Stark shift of arsole at 8 kV/cm

Treat arsole (SMILES C1=C[AsH]C=C1) as a rigid rotor with principal axes a, b and c, ignoring nuclear spin. Its calculated dipole (B3LYP/def2-SVPD) is 0.56 D along the a axis and 0.24 D along the c axis. With no angular momentum about the field, a state is a function of the field's direction n = (x, y, z) in the frame (a, b, c). In GHz, with its rounded rotational constants, a coupling of 0.5034 per D·kV/cm and L = −i n×∇ on the unit sphere,

H = 6.96 L_x² + 3.21 L_y² + 2.24 L_z² − 2.26x − 0.97z.

Bound its lowest eigenvalue E, and how well 8 kV/cm orients the dipole. All claims are about this model, not about experiment.

Bounds, including derived ones and any figure marked "at least", are rounded outwards (lower ones down, upper ones up), and the field term's minimum is rounded down. Gaps and percentages come from the printed bounds.

The field term alone gives E ≥ −2.45937. To use the kinetic energy, take Barta's bound E ≥ min Hψ/ψ with ψ = exp(k·n). The linear part of this local energy is (5.45k_x − 2.26)x + (10.17k_z − 0.97)z, when k_y = 0, and the rest is −6.96(n×k)_x² − 3.21(n×k)_y² − 2.24(n×k)_z². Cancelling the linear part, with k ≈ (0.415, 0, 0.0954), proves E ≥ −0.582. The better choice k = (0.358, 0, 0.088) has

Hψ/ψ ≈ −0.3089x − 0.075z − 0.0249x² + 0.2023xz − 0.341y² − 0.4114z².

Add 0.437(x² + y² + z² − 1), which is zero, and complete the squares:

0.4121(x + 0.2454z − 0.3747)² + 0.09601y² + 0.0007797(z + 0.4843)² − 0.4951.

Done in exact fractions, this gives E ≥ −0.496.

From above, k = (0.4, 0, 0.093) has |⟨n⟩| = coth 2|k| − 1/(2|k|) = 0.262208, with |k| = 0.410669, and energy (0.262208/0.410669)(2.725·0.4² + 5.085·0.093² − 2.26·0.4 − 0.97·0.093). Hence E ≤ −0.3283.

For a convergent ladder, keep the spherical harmonics up to J, and within the rest replace the field term by its minimum, about −2.45937. That lowers H and leaves only shell J + 1 coupled; higher shells lie above 2.24(J + 2)(J + 3) − 2.45937. At J = 0 the coupled levels solve E = −2.26²/[3(2.991 − E)] − 0.97²/[3(7.711 − E)], the rest of shell 1 lies at 6.741, and the bound is the least of all these.

J | lower | Ritz (upper) | gap/|E| | time
0 | −0.53 | 0 | 161% | 6 ms
1 | −0.3302 | −0.3247 | 1.7% | 6 ms
2 | −0.329400 | −0.329386 | 0.0043% | 6 ms
3 | −0.32939839 | −0.32939837 | 6.1×10⁻⁶% | 7 ms

So the exponentials miss E by 51% from below and 0.33% from above, and the ladder passes them at J = 1 and J = 2. Second-order perturbation theory, −(2.26²/5.45 + 0.97²/10.17)/3 = −0.3432, is too low by at least 0.013. Harmonic libration about the field, with quanta 3.825 and 3.974, gives half their sum less 2.45937, or 1.4401, too high by at least 1.7. Taken alone, the dipole along a gives [−0.30038, −0.30037] and the dipole along c gives [−0.030773, −0.030772]; their sum is too low by at least 0.0017.

E is concave in the field, and its slope against the relative field is −√(2.26² + 0.97²)⟨cos⟩, for the angle between dipole and field. At 7.92 and 8.08 kV/cm it is at least −0.323091 and −0.335761, against at most −0.329398 midway. So (−0.323091 + 0.329398)/0.01 ≤ √(2.26² + 0.97²)⟨cos⟩ ≤ (−0.329398 + 0.335761)/0.01, and for arsole ⟨cos⟩ lies in [0.2564, 0.2588]. The last Ritz state has ⟨n⟩ = (0.255, 0, 0.06), uncertified, for a dipole along (0.919, 0, 0.394). The next eigenvalue of this H, 5.45 above E without a field, lies in [5.609701, 5.609702] by the last row's matrices, which is 5.93909 to 5.93911 above it.

Gaps and ratios use the printed bounds unless stated. Intermediate decimals and uncertified values are each rounded from full precision, but the libration estimate uses the printed ones. The comparisons with E use the table's best bounds, which are tighter than the worked exponentials'.